A particle in a convex heptagon

The vertices are A(0, 0), B(2, 0), C(7, 1), D(7, 2), E(5, 4), F(1, 4) and G(0, 3). Bound the lowest eigenvalue λ of the continuum −∇² with hard walls.

Bounds are rounded outwards (lower ones down, upper ones up), and mean energies are rounded up. Gaps and errors come from the printed bounds.

Each side has a linear function d that vanishes on it, and a point's distance from it is d/|∇d|.

side | function | length | value at (3, 2) | length/distance
AB | d₁ = y | 2 | 2 | 1
BC | d₂ = 5y + 2 − x | √26 | 9 | 26/9
CD | d₃ = 7 − x | 1 | 4 | 1/4
DE | d₄ = 9 − x − y | 2√2 | 4 | 1
EF | d₅ = 4 − y | 4 | 2 | 2
FG | d₆ = x + 3 − y | √2 | 4 | 1/2
GA | d₇ = x | 3 | 3 | 1

The area is S = 23, the perimeter P = 19.342, and the last column adds up to Q = 8.6389. As d₂ + 5d₅ + d₇ = 22, the inradius is R ≤ 22/(√26 + 5 + 1) ≤ 1.983. With j = 2.4048255… the first zero of J₀, the classical inequalities for convex regions give:

name | inequality | bound
Hersch | λ ≥ (π/2R)² | 0.6274
Makai | λ ≥ (πP/4S)² | 0.4362
Faber–Krahn | λ ≥ πj²/S | 0.7899
Pólya–Szegő | λ ≤ j²Q/2S | 1.087
Pólya | λ ≤ (πP/2S)² | 1.745

Next, |∇ψ|² = (∂yψ)² + (∂xψ)². The longest chords in these directions are 4×(0, 1) (between F and (1, 0)) and 7×(1, 0) (between D and (0, 2)). On a chord t×v, the squared derivative along v costs at least π²/t², so λ ≥ π²(1/16 + 1/49) ≥ 0.8182.

Barta's bound is the infimum of −∇²φ/φ for a positive φ. With φ = d₁^0.3 d₂^0.7 d₃^0.9 d₄^0.1 d₅^0.9 d₆^0.1 d₇^0.9 that ratio is

0.21/d₁² + 5.46/d₂² + 0.09/d₃² + 0.18/d₄² + 0.09/d₅² + 0.18/d₆² + 0.09/d₇² − 2.1/(d₁d₂) + 0.06/(d₁d₄) + 0.54/(d₁d₅) + 0.06/(d₁d₆) − 1.26/(d₂d₃) + 0.56/(d₂d₄) + 6.3/(d₂d₅) + 0.84/(d₂d₆) + 1.26/(d₂d₇) − 0.18/(d₃d₄) + 0.18/(d₃d₆) + 1.62/(d₃d₇) − 0.18/(d₄d₅) + 0.18/(d₄d₇) − 0.18/(d₅d₆) − 0.18/(d₆d₇).

Exact Bernstein coefficients on 23 triangles show it to be at least 0.699. At (2.9, 2.2), where d = (2.2, 10.1, 4.1, 3.9, 1.8, 3.7, 2.9), it is 0.7011. This bound is below Faber–Krahn's.

Crouzeix–Raviart elements prove λ₂ ≥ 1.74, so Temple's bound is mean − variance/(1.74 − mean). The trial states are d₁d₂d₃d₄d₅d₆d₇ times a polynomial. The mean energy and variance below belong to the polynomial that is best for Temple, and Rayleigh's upper bound has its own.

degree | terms | mean | variance | Temple | Rayleigh | gap/Rayleigh | time
0 | 1 | 1.029 | 0.740 | no bound | 1.029 | – | 10 ms
1 | 3 | 1.056 | 0.6164 | 0.154 | 1.027 | 85% | 10 ms
2 | 6 | 1.0418 | 0.4965 | 0.3306 | 0.9914 | 67% | 10 ms
4 | 15 | 1.0641 | 0.364 | 0.5255 | 0.9774 | 46% | 20 ms
6 | 28 | 1.0964 | 0.279 | 0.6629 | 0.9727 | 32% | 40 ms
8 | 45 | 1.1164 | 0.22996 | 0.7476 | 0.9709 | 23% | 70 ms

Lehmann–Goerisch with 776 quintic finite-element functions gives 0.9692273 ≤ λ ≤ 0.9692291. Measured from the latter, Temple's error at degree 8 is about 130 times Rayleigh's. At B, with 168.7°, ψ grows as r^1.07, but these polynomials as r².